Closing the window from above

Example 1: the molecule C₂H₅OP (SMILES C=COP) with its H5–C1–C2–O dihedral at 150°, in 6-31G

The molecule C₂H₅OP (SMILES C=COP, with its heavy atoms numbered from the left), turned about its C1–C2 bond so that the dihedral H5–C1–C2–O is 150° (from 179°). Its nuclei are fixed at these points, in Å:
C1 −0.343 0.706 −1.703
C2 −0.338 −0.509 −1.188
O −0.123 −0.827 0.115
P 0.443 0.287 1.212
H5 −0.049 0.88 −2.72
H6 −0.637 1.557 −1.107
H7 −0.532 −1.403 −1.765
H8 −0.81 0.779 1.637
H9 0.456 −0.688 2.211
We keep 24 electrons in 42 localized RHF/6-31G orbitals, and freeze 16 core electrons. Filled in Hartree–Fock: 1 = σ(C1–C2), 2 = π(C1–C2), 3 = σ(C1–H5), 4 = σ(C1–H6), 5 = σ(C2–O), 6 = σ(C2–H7), 7 = sp(O), 8 = p(O), 9 = σ(O–P), 10 = sp(P), 11 = σ(P–H8), 12 = σ(P–H9). Empty: 13 = σ*(C1–C2), 14 = π*(C1–C2), 15 = σ*(C1–H5), 16 = σ*(C1–H6), 17 = σ*(C2–O), 18 = σ*(C2–H7), 19 = σ*(O–P), 20 = σ*(P–H8), 21 = σ*(P–H9). Outer (empty, and beyond the valence shells): 22–25 = s, px, py, pz on C1; 26–29 = s, px, py, pz on C2; 30–33 = s, px, py, pz on O; 34–37 = s, px, py, pz on P; 38 = s on H5; 39 = s on H6; 40 = s on H7; 41 = s on H8; 42 = s on H9.

H is the Hamiltonian in these orbitals, defined by its integrals rounded to doubles, and E₀ is its lowest singlet energy, in this finite basis and not the continuum. Energies are in millihartree, measured from the Hartree–Fock energy, rounded to −494.04282 hartree. Hartree–Fock means the solution that our iterations reach, which need not be the lowest. Bounds are proved, rounding errors included, and other numbers are only computed. The bounds are rounded outwards, and the windows between them come from the printed numbers. A solve can stop short of its optimum, usually by under 0.1 millihartree, so two solves of the same program can differ slightly.

The energy of any singlet is an upper bound on E₀. There are C(42,12)·C(42,12) ≈ 1.2×10²⁰ determinants with S_z = 0, so we use selected configuration interaction. It repeatedly adds the configurations with the largest second-order energy per determinant, and diagonalizes again. A configuration holds every determinant with given orbital occupations, so the spin can be made exact. We then round the coefficients to integers that keep it exact, and sum the density matrices in integer arithmetic.

To gauge the correlation, we look at some of the strongest pair excitations, which move both electrons of a filled orbital i to an empty one a. Each couples to Hartree–Fock by K = (ia|ia) and lies Δ above it, so mixing in that one alone changes the energy by Δ/2 − √(Δ²/4 + K²).
Pair excitations: π(C1–C2) → π*(C1–C2) has K = 134 and Δ = 691, which give −25.1; σ(C2–O) → σ*(C2–O) has K = 181 and Δ = 2234, which give −14.6; σ(C2–H7) → σ*(C2–H7) has K = 160 and Δ = 1786, which give −14.2; σ(C1–H6) → σ*(C1–H6) has K = 158 and Δ = 1769, which give −14.0; σ(C1–H5) → σ*(C1–H5) has K = 158 and Δ = 1776, which give −13.9.

How fast the energy converges depends on the orbitals, so we try several kinds at equal size, drop the worst as we go, and grow the rest. Canonical orbitals diagonalize the Fock matrix, and MP2 natural orbitals diagonalize MP2's density matrix, in both cases without mixing orbitals of different Hartree–Fock occupation. The plain natural orbitals diagonalize the whole one-electron density matrix from a rough solve of the lower-bound program in the row “T2′ in full” below. We first grow two or more small pilot states, from starting points that the rough solve suggests. In each kind of orbitals we then start from the configurations nearest the occupations of the most promising pilot. If those configurations hold more than one low state, we try up to five and keep the best. The correction is that of second-order perturbation theory, and is no bound. Where a second-order correction has too many terms to sum, we estimate it from a random sample of them.

With about 5,000 determinants:
orbitals | weight of the leading configuration | E₀ ≤ | correction | their sum
canonical | 0.92 | −160.60 | −300.80 | −461.40
MP2 natural | 0.90 | −255.32 | −154.91 | −410.23
natural | 0.89 | −248.70 | −195.50 | −444.20
localized | 0.87 | −330.00 | −59.64 | −389.64

With about 20,000 determinants:
orbitals | weight of the leading configuration | E₀ ≤ | correction | their sum
canonical | 0.90 | −244.02 | −135.40 | −379.42
MP2 natural | 0.88 | −309.18 | −79.83 | −389.01
natural | 0.88 | −305.52 | −90.46 | −395.98
localized | 0.85 | −356.12 | −43.94 | −400.06
We drop the canonical orbitals.

With about 100,000 determinants:
orbitals | weight of the leading configuration | E₀ ≤ | correction | their sum
MP2 natural | 0.86 | −348.59 | −53.26 | −401.85
natural | 0.86 | −346.95 | −60.33 | −407.28
localized | 0.84 | −374.32 | −22.61 | −396.93
We drop the natural orbitals.

With about 500,000 determinants:
orbitals | weight of the leading configuration | E₀ ≤ | correction | their sum
MP2 natural | 0.85 | −364.80 | −38.76 | −403.56
localized | 0.83 | −385.36 | −14.27 | −399.63

The best so far is −385.36, in localized orbitals. Extrapolating their last two energies linearly to zero correction suggests E₀ ≈ −385.36 − 14.27·11.04/8.34 = −404.25.

In a last round we aim for about 2 million determinants, but one state falls more than 20% short. The MP2 natural orbitals give E₀ ≤ −372.33 with about 1.6 million, and the localized orbitals give E₀ ≤ −391.83 with about 1.9 million.

To see which configurations matter, we also grow a small state in the localized orbitals. It starts in the same way, but from the occupations of the best state in the last table. With about 25,000 determinants it gives E₀ ≤ −359.17, and second-order perturbation theory would lower its energy by 40.2. Here are some of its leading configurations, listing at most twelve double excitations, where ² marks two electrons.
configuration | weight
Hartree–Fock | 0.85
π(C1–C2)² → π*(C1–C2)² | 0.022
σ(P–H8)² → σ*(P–H8)² | 0.0072
σ(P–H9)² → σ*(P–H9)² | 0.0072
σ(C2–H7)² → σ*(C2–H7)² | 0.0054
σ(C1–H6)² → σ*(C1–H6)² | 0.0053
σ(C1–C2), π(C1–C2) → σ*(C1–C2), π*(C1–C2) | 0.0053
σ(C1–H5)² → σ*(C1–H5)² | 0.0052
σ(C2–O)² → σ*(C2–O)² | 0.0039
σ(O–P)² → σ*(O–P)² | 0.0030
sp(P)² → σ*(O–P)² | 0.0019
σ(C1–C2)² → σ*(C1–C2)² | 0.0019
σ(C2–O), p(O) → π*(C1–C2), σ*(C2–O) | 0.0018
By the number of electrons moved from their Hartree–Fock orbitals:
electrons moved | determinants | weight
0 | 1 | 0.8506
1 | 156 | 0.0020
2 | 15,000 | 0.1406
3 | 1,400 | 7.7×10⁻⁴
4 | 8,000 | 0.0060
5 | 4 | 4.0×10⁻⁷
6 | 90 | 4.2×10⁻⁵

Only a lower bound can prove how near we are to E₀.

A lower bound L comes from a semidefinite program that writes H − L as a sum of squares, plus terms that vanish at this electron number and spin. The P, Q and G conditions supply the squares O†O in which O is a sum of terms a_p a_q (P), of terms a†_p a†_q (Q), or of terms a†_p a_q and a constant (G). The T2′ condition supplies (C + u)†(C + u) + (C + v)(C + v)†, whose three-body parts cancel. Here C is a sum of cubic terms a†_p a_q a_r, and u and v are sums of single annihilators. The T1 condition supplies C†C + CC† with C a sum of terms a_p a_q a_r. For a singlet, T1 and T2′ each split by the spin of C, into a doublet and a quartet part. The quartet part of T2′ has no u or v, so it is plain T2. The dual program minimizes the energy over one- and two-electron density matrices that give the vanishing terms a zero mean and no allowed square a negative one. No real state need have these relaxed density matrices. A square's mean is a quadratic form in its coefficients, so each condition says that this form's matrix has no negative eigenvalue. To write it, we normal-order the terms with respect to Hartree–Fock, and count distinct products of spin-orbital operators as orthonormal.

In the tables of lower bounds, each row adds its own conditions to P, Q and G. T2′ there means its doublet part. Before the bound comes the lowest eigenvalue of the added matrix at the relaxed density matrices of P, Q and G, in thousandths. A negative eigenvalue is a violation, and any above −0.05 is shown as 0.
conditions | T2′ triples | lowest eigenvalue | E₀ ≥ | window
P, Q and G alone | 0 | – | −540.69 | 148.86
T1 | – | −13.9 | −504.71 | 112.88
T2 quartet | – | −13.4 | −495.70 | 103.87
T2′ in full | 74088 | −53.4 | −408.84 | 17.01
So −408.84 ≤ E₀ ≤ −391.83. If the extrapolation is right, 12.42 of that window is the trial state's error and 4.59 the lower bound's.

Example 2: the nitrite ion with its N–O3 bond stretched to 1.80 Å, in 6-31G

The definitions and methods carry over from above, with every symbol now referring to this example.

The nitrite ion (NO₂⁻, SMILES O=N[O-], with its heavy atoms numbered from the left), with its N–O3 bond stretched from 1.27 to 1.80 Å. Its nuclei are fixed at these points, in Å:
O1 0.197 −1.232 0
N −0.543 −0.197 0
O3 0.279 1.404 0
We keep 18 electrons in 24 localized RHF/6-31G orbitals, and freeze 6 core electrons. Filled in Hartree–Fock: 1 = s(O1), 2 = p(O1), 3 = σ(O1–N), 4 = πz(O1–N), 5 = sp(N), 6 = σ(N–O3), 7 = s(O3), 8 = p(O3), 9 = pz(O3). Empty: 10 = σ*(O1–N), 11 = πz*(O1–N), 12 = σ*(N–O3). Outer (empty, and beyond the valence shells): 13–16 = s, px, py, pz on O1; 17–20 = s, px, py, pz on N; 21–24 = s, px, py, pz on O3.

Energies are in millihartree, measured from the Hartree–Fock energy, rounded to −203.87628 hartree.

There are C(24,9)·C(24,9) ≈ 1.7×10¹² determinants with S_z = 0, so we use selected configuration interaction.

Pair excitations: πz(O1–N) → πz*(O1–N) has K = 170 and Δ = 765, which give −36.1; σ(N–O3) → σ*(N–O3) has K = 182 and Δ = 1060, which give −30.4; σ(O1–N) → σ*(O1–N) has K = 206 and Δ = 2432, which give −17.3; pz(O3) → outer pz(O3) has K = 153 and Δ = 2417, which give −9.6.

With about 5,000 determinants:
orbitals | weight of the leading configuration | E₀ ≤ | correction | their sum
canonical | 0.84 | −341.77 | −75.53 | −417.30
MP2 natural | 0.83 | −357.77 | −60.44 | −418.21
natural | 0.81 | −364.07 | −80.60 | −444.67
localized | 0.82 | −370.08 | −43.57 | −413.65

With about 20,000 determinants:
orbitals | weight of the leading configuration | E₀ ≤ | correction | their sum
canonical | 0.77 | −374.28 | −50.61 | −424.89
MP2 natural | 0.77 | −386.21 | −41.11 | −427.32
natural | 0.78 | −397.18 | −44.95 | −442.13
localized | 0.73 | −395.71 | −32.46 | −428.17
We drop the canonical orbitals.

With about 100,000 determinants:
orbitals | weight of the leading configuration | E₀ ≤ | correction | their sum
MP2 natural | 0.65 | −408.82 | −27.16 | −435.98
natural | 0.76 | −416.99 | −26.08 | −443.07
localized | 0.59 | −418.87 | −19.50 | −438.37
We drop the MP2 natural orbitals.

With about 400,000 determinants:
orbitals | weight of the leading configuration | E₀ ≤ | correction | their sum
natural | 0.75 | −427.44 | −15.28 | −442.72
localized | 0.51 | −431.01 | −11.46 | −442.47

With about 2 million determinants:
orbitals | weight of the leading configuration | E₀ ≤ | correction | their sum
natural | 0.74 | −435.67 | −7.61 | −443.28
localized | 0.48 | −438.01 | −4.91 | −442.92

The best is −438.01, in localized orbitals. Extrapolating their last two energies linearly to zero correction suggests E₀ ≈ −438.01 − 4.91·7.00/6.55 = −443.26.

To see which configurations matter, we also grow a small state in the localized orbitals. With about 25,000 determinants it gives E₀ ≤ −401.56, and second-order perturbation theory would lower its energy by 32.2. Here are some of its leading configurations, listing at most twelve double excitations, where ² marks two electrons.
configuration | weight
Hartree–Fock | 0.67
pz(O3) → πz*(O1–N) | 0.073
σ(N–O3), pz(O3) → πz*(O1–N), σ*(N–O3) | 0.048
σ(N–O3)² → σ*(N–O3)² | 0.022
p(O1), pz(O3) → πz*(O1–N), σ*(N–O3) | 0.018
πz(O1–N)² → πz*(O1–N)² | 0.017
σ(N–O3) → σ*(N–O3) | 0.017
p(O1) → σ*(N–O3) | 0.0092
σ(O1–N), πz(O1–N) → σ*(O1–N), πz*(O1–N) | 0.0075
sp(N), pz(O3) → πz*(O1–N), σ*(N–O3) | 0.0066
σ(O1–N)² → σ*(O1–N)² | 0.0032
p(O1), σ(N–O3) → σ*(N–O3)² | 0.0030
sp(N) → σ*(N–O3) | 0.0030
p(O1), πz(O1–N) → πz*(O1–N), σ*(N–O3) | 0.0026
sp(N)² → πz*(O1–N)² | 0.0023
p(O3), pz(O3) → outer px(O3), outer pz(O3) | 0.0020
πz(O1–N) → πz*(O1–N) | 0.0020
By the number of electrons moved from their Hartree–Fock orbitals:
electrons moved | determinants | weight
0 | 1 | 0.6731
1 | 140 | 0.1079
2 | 5,700 | 0.1956
3 | 6,400 | 0.0128
4 | 12,000 | 0.0105
5 | 282 | 1.3×10⁻⁴
6 | 250 | 6.7×10⁻⁵

Only a lower bound can prove how near we are to E₀.

In the tables of lower bounds, each row adds its own conditions to P, Q and G. Before the bound comes the lowest eigenvalue of the added matrix at the relaxed density matrices of P, Q and G (in the last row, of T1 and the T2 quartet at those of T2′), in thousandths.
conditions | T2′ triples | lowest eigenvalue | E₀ ≥ | window
P, Q and G alone | 0 | – | −558.21 | 120.20
T2 quartet | – | −16.6 | −526.81 | 88.80
T2′ in full | 13824 | −57.0 | −453.12 | 15.11
T2′, T1 and the T2 quartet | – | −3.5 | −451.83 | 13.82
So −451.83 ≤ E₀ ≤ −438.01. If the extrapolation is right, 5.25 of that window is the trial state's error and 8.57 the lower bound's.

Example 3: ClNa₂⁻ as a straight Na–Cl–Na chain with spacing 2.95 Å (singlet), in 6-31G

The definitions and methods carry over from above, with every symbol now referring to this example.

ClNa₂⁻, as a straight Na–Cl–Na chain with spacing 2.95 Å. Its nuclei are fixed at these points, in Å:
Na1 0 0 −2.95
Cl 0 0 0
Na3 0 0 2.95
We keep 10 electrons in 24 localized RHF/6-31G orbitals, and freeze 30 core electrons. Filled in Hartree–Fock: 1 = s(Na1) + s(Na3), 2 = s(Cl), 3 = pz(Cl), 4 = px(Cl), 5 = py(Cl). Empty: 6 = px(Na1), 7 = py(Na1), 8 = pz(Na1), 9 = s(Na1) − s(Na3), 10 = px(Na3), 11 = py(Na3), 12 = pz(Na3). Outer (empty, and beyond the valence shells): 13–16 = s, px, py, pz on Na1; 17–20 = s, px, py, pz on Cl; 21–24 = s, px, py, pz on Na3.

Energies are in millihartree, measured from the Hartree–Fock energy, rounded to −783.22243 hartree.

There are C(24,5)·C(24,5) ≈ 1.8×10⁹ determinants with S_z = 0, so we use selected configuration interaction.

Pair excitations: s(Na1) + s(Na3) → s(Na1) − s(Na3) has K = 56 and Δ = 95, which give −25.9; px(Cl) → outer px(Cl) has K = 73 and Δ = 1572, which give −3.4; s(Na1) + s(Na3) → px(Na1) has K = 18 and Δ = 189, which give −1.7; pz(Cl) → outer pz(Cl) has K = 56 and Δ = 1923, which give −1.6; s(Na1) + s(Na3) → pz(Na1) has K = 19 and Δ = 298, which give −1.2.

The atom-centred orbitals are the localized ones, but with those that are far from both full and empty recombined to lie on single atoms as nearly as they can.

With about 4,000 determinants:
orbitals | weight of the leading configuration | E₀ ≤ | correction | their sum
canonical | 0.52 | −112.49 | −2.08 | −114.57
MP2 natural | 0.52 | −113.32 | −1.36 | −114.68
natural | 0.54 | −113.90 | −0.76 | −114.66
localized | 0.54 | −110.33 | −4.34 | −114.67
atom-centred | 0.79 | −109.35 | −5.29 | −114.64

With about 10,000 determinants:
orbitals | weight of the leading configuration | E₀ ≤ | correction | their sum
canonical | 0.52 | −113.64 | −0.97 | −114.61
MP2 natural | 0.52 | −114.15 | −0.54 | −114.69
natural | 0.54 | −114.38 | −0.29 | −114.67
localized | 0.53 | −112.50 | −2.15 | −114.65
atom-centred | 0.78 | −112.11 | −2.56 | −114.67
We drop the atom-centred orbitals.

With about 30,000 determinants:
orbitals | weight of the leading configuration | E₀ ≤ | correction | their sum
canonical | 0.52 | −114.27 | −0.41 | −114.68
MP2 natural | 0.52 | −114.49 | −0.21 | −114.70
natural | 0.54 | −114.58 | −0.10 | −114.68
localized | 0.52 | −113.75 | −0.93 | −114.68
We drop the localized orbitals.

With about 200,000 determinants:
orbitals | weight of the leading configuration | E₀ ≤ | correction | their sum
canonical | 0.52 | −114.63 | −0.06 | −114.69
MP2 natural | 0.52 | −114.67 | −0.03 | −114.70
natural | 0.54 | −114.69 | −0.01 | −114.70
We drop the canonical orbitals.

With about 600,000 determinants:
orbitals | weight of the leading configuration | E₀ ≤ | correction | their sum
MP2 natural | 0.52 | −114.69 | −0.01 | −114.70
natural | 0.54 | −114.70 | 0.00 | −114.70

The best is −114.70, in natural orbitals. Extrapolating their last two energies linearly to zero correction suggests E₀ ≈ −114.70 − 0.00·0.01/0.01 = −114.70.

To see which configurations matter, we also grow a small state in the localized orbitals. With about 25,000 determinants it gives E₀ ≤ −113.58, and second-order perturbation theory would lower its energy by 1.1. Here are some of its leading configurations, listing at most twelve double excitations, where ² marks two electrons.
configuration | weight
Hartree–Fock | 0.52
[s(Na1) + s(Na3)]² → [s(Na1) − s(Na3)]² | 0.28
[s(Na1) + s(Na3)]² → pz(Na1), [s(Na1) − s(Na3)] | 0.063
[s(Na1) + s(Na3)]² → pz(Na1), pz(Na3) | 0.0062
[s(Na1) + s(Na3)] → pz(Na1) | 0.0051
[s(Na1) + s(Na3)], s(Cl) → [s(Na1) − s(Na3)]² | 0.0037
[s(Na1) + s(Na3)] → outer s(Na1) | 0.0034
[s(Na1) + s(Na3)]² → pz(Na1)² | 0.0034
[s(Na1) + s(Na3)]² → [s(Na1) − s(Na3)], outer s(Na3) | 0.0014
px(Cl), py(Cl) → outer px(Cl), outer py(Cl) | 0.0012
px(Cl)² → outer px(Cl)² | 8.2×10⁻⁴
[s(Na1) + s(Na3)], s(Cl) → pz(Na1), [s(Na1) − s(Na3)] | 8.0×10⁻⁴
pz(Cl), py(Cl) → outer py(Cl), outer pz(Cl) | 7.1×10⁻⁴
By the number of electrons moved from their Hartree–Fock orbitals:
electrons moved | determinants | weight
0 | 1 | 0.5236
1 | 70 | 0.0195
2 | 2,700 | 0.4434
3 | 7,100 | 0.0022
4 | 11,000 | 0.0112
5 | 1,500 | 3.7×10⁻⁵
6 | 2,700 | 1.1×10⁻⁴
7 | 8 | 7.3×10⁻⁸
8 | 1 | 1.6×10⁻⁸

Only a lower bound can prove how near we are to E₀.

We use the doublet part of T2′, in which C has spin ½ and is a sum of terms E_pq a_r, where E_pq = a†_p↑ a_q↑ + a†_p↓ a_q↓.

In the tables of lower bounds, each row adds its own conditions to P, Q and G. Before the bound comes the lowest eigenvalue of the added matrix at the relaxed density matrices of P, Q and G, in thousandths.
conditions | T2′ triples | lowest eigenvalue | E₀ ≥ | window
P, Q and G alone | 0 | – | −124.81 | 10.11
T2′ in full | 13824 | −12.9 | −115.03 | 0.33
So −115.03 ≤ E₀ ≤ −114.70. If the extrapolation is right, 0.00 of that window is the trial state's error and 0.33 the lower bound's.